The C2–C3 π bond order in the triaminocyclopropenyl cation from energy bounds alone

The triaminocyclopropenyl cation, C₃H₆N₃⁺, is the planar ring C(NH₂)–C(NH₂)–C(NH₂), numbered 1 to 3 in that order, with N4 on C1, N5 on C2 and N6 on C3. The ring atoms lie on a circle in the yz plane, with z pointing from its centre to C1 and numbers increasing from +z towards +y, and outside bonds are radial (120° angles within substituents). Its bonds, and their symmetric copies, are C1–C2 = 1.39, C1–N4 = 1.33 and N–H = 1.01 Å. Ĥ is the Coulomb Hamiltonian of 8 π electrons (36 more are frozen) in 6 orbitals: π₁² π₂² π₃² π₄² of Hartree–Fock (RHF) in cc-pVDZ, and the 2 virtual π combinations closest to the STO-3G space. Its rounded integrals define a finite-basis problem, not the continuum one. Energies are in mEh, with totals counted from E(RHF) = −280.214 Eh. The Fock levels are π₁ −786, π₂ −662, π₃ −662, π₄ −499, π₅ 117 and π₆ 117. Percentages are uncertified weights of vectors in excitations i → a of the RHF determinant (only the largest are listed).

ψ is the lowest of 57 ¹A₁ states (in C₂v), and A is the C2–C3 π bond order, ½(u†v + v†u) summed over spin, for their atomic p_x orbitals u and v. Operators are projected on these states. Atomic orbitals are the valence STO-3G functions, projected on the active orbitals and Löwdin-orthogonalized. Enclose ⟨A⟩ in ψ from the concavity of the lowest energy of Ĥ + λA, using a sharp floor under the second level and these trial states, found anew at each λ in fixed orbitals: Ritz vectors in the Hartree–Fock determinant's Krylov spaces. Bounds are rounded outwards. Widths are taken from the printed bounds; other table entries, intermediate steps and diagnostics use unrounded values.

As exceptions, the worked example's bounds on ⟨A⟩, its δ, each λ* and ratios quoted in the text come from the printed numbers. The Ritz bound U is rounded up, and Temple's L down.

Shell by shell, RHF gives 2×0.2338 (π₁) − 2×0.0820 (π₂) + 2×0.0273 (π₃) + 2×0.0995 (π₄) ≈ 0.557. A's spectrum lies between A₋ = −1 and A₊ = 1. With ψ as a trial state, the lowest ¹A₁ level of Ĥ + λ(A − 0.56) obeys E₀(λ) ≤ E₀(0) + λ(⟨A⟩ − 0.56). So ⟨A⟩ is enclosed by a Ritz bound U ≥ E₀(0) and Temple's L = E − σ²/(β − E) ≤ E₀(±λ), where E and σ are a trial state's mean energy and spread. β is the second level (at λ = 0, 86% π₄ → π₆) rounded down, and is proved by an untimed Cholesky factorization after lifting the lowest state. λ is in mEh.

Krylov 4 (4 functions) has U = −26.637. At λ = 20, L = −27.2550 − 9.2374²/(337 + 27.2550) ≈ −27.490, so ⟨A⟩ ≥ 0.56 + (−27.490 + 26.637)/20 ≈ 0.517. At λ = −20, L = −26.2552 − 8.3446²/(335 + 26.2552) ≈ −26.448, so ⟨A⟩ ≤ 0.56 + (−26.637 + 26.448)/20 ≈ 0.551.
λ | E | σ | β | L | ⟨A⟩
−100 | −26.984 | 12.5 | 328 | −27.425 | ≤ 0.568
−50 | −26.111 | 9.14 | 333 | −26.344 | ≤ 0.555
−20 | −26.255 | 8.34 | 335 | −26.448 | ≤ 0.551
−10 | −26.417 | 8.37 | 336 | −26.611 | ≤ 0.558
−5 | −26.520 | 8.43 | 336 | −26.717 | ≤ 0.576
0 | −26.637 | 8.53 | 336 | −26.839 | –
5 | −26.770 | 8.66 | 337 | −26.976 | ≥ 0.492
10 | −26.916 | 8.83 | 337 | −27.131 | ≥ 0.510
20 | −27.255 | 9.24 | 337 | −27.490 | ≥ 0.517
50 | −28.638 | 11.0 | 337 | −28.968 | ≥ 0.513
100 | −32.224 | 14.6 | 335 | −32.807 | ≥ 0.498

Summed over excited states, the uncertified curvature −E₀″(0) is χ = 2×0.140²/363 (86% π₄ → π₆) + 2×0.248²/486 (41% π₂ → π₅) + 2×0.115²/519 (46% π₃ → π₆) + 2×0.170²/600 (81% π₁ → π₆) + … ≈ 0.000618. If the uncertainty δ = U − L(0) = 0.202 and χ stayed constant, ±λ would give a width of 2δ/λ + χλ, which is least, 0.032, at λ* = √(0.404/0.000618) ≈ 26. Of the actual 0.034, rounding aside, about 42% comes from the errors of L, 37% from curvature and the rest from the error of U. Upper bounds E cannot replace L: doing so at λ = ±0.5 would claim [0.53491, 0.53521], and miss the true 0.53467.

For each trial space, trying round λ in a range set by λ*, the excitation gap and A's spread, and with the width in units of 0.0226, the distance from RHF's 0.5573 to the uncertified true 0.5347:
trial | dimension | ms each | δ | λ* | best λ tried | lower | upper | width
RHF | 1 | <0.1 | 87 | 530 | ±200 | −0.1 | A₊ | 49
Krylov 2 | 2 | 0.2 | 5.2 | 130 | ±100 | 0.43 | 0.62 | 8.4
Krylov 4 | 4 | 0.5 | 0.20 | 26 | ±20 | 0.517 | 0.551 | 1.5
Krylov 6 | 6 | 0.7 | 0.011 | 6.0 | ±5 | 0.5309 | 0.5384 | 0.33
Krylov 8 | 8 | 0.8 | 4.7×10⁻⁵ | 0.39 | ±0.5 | 0.53442 | 0.53493 | 0.023

From Krylov 4 to Krylov 8, δ shrinks 4300-fold and the width 67-fold. The RHF value, 0.557318, is first excluded by Krylov 4, and Krylov 8 proves that correlation in this space lowers ⟨A⟩ by 0.02238 to 0.02290. Of the uncertified shift, −0.0226, changes of occupation (chiefly π₁ −0.016, π₂ −0.007, π₄ −0.022, π₅ +0.025 and π₆ +0.025) supply −0.0125. The other −0.0101 is off-diagonal, A_pq times the density matrix, with its largest terms from π₂–π₅ (2×0.185×(−0.0227) ≈ −0.0084), π₁–π₄ (2×0.153×(−0.0149) ≈ −0.0046) and π₃–π₆ (2×0.0617×0.0227 ≈ 0.0028).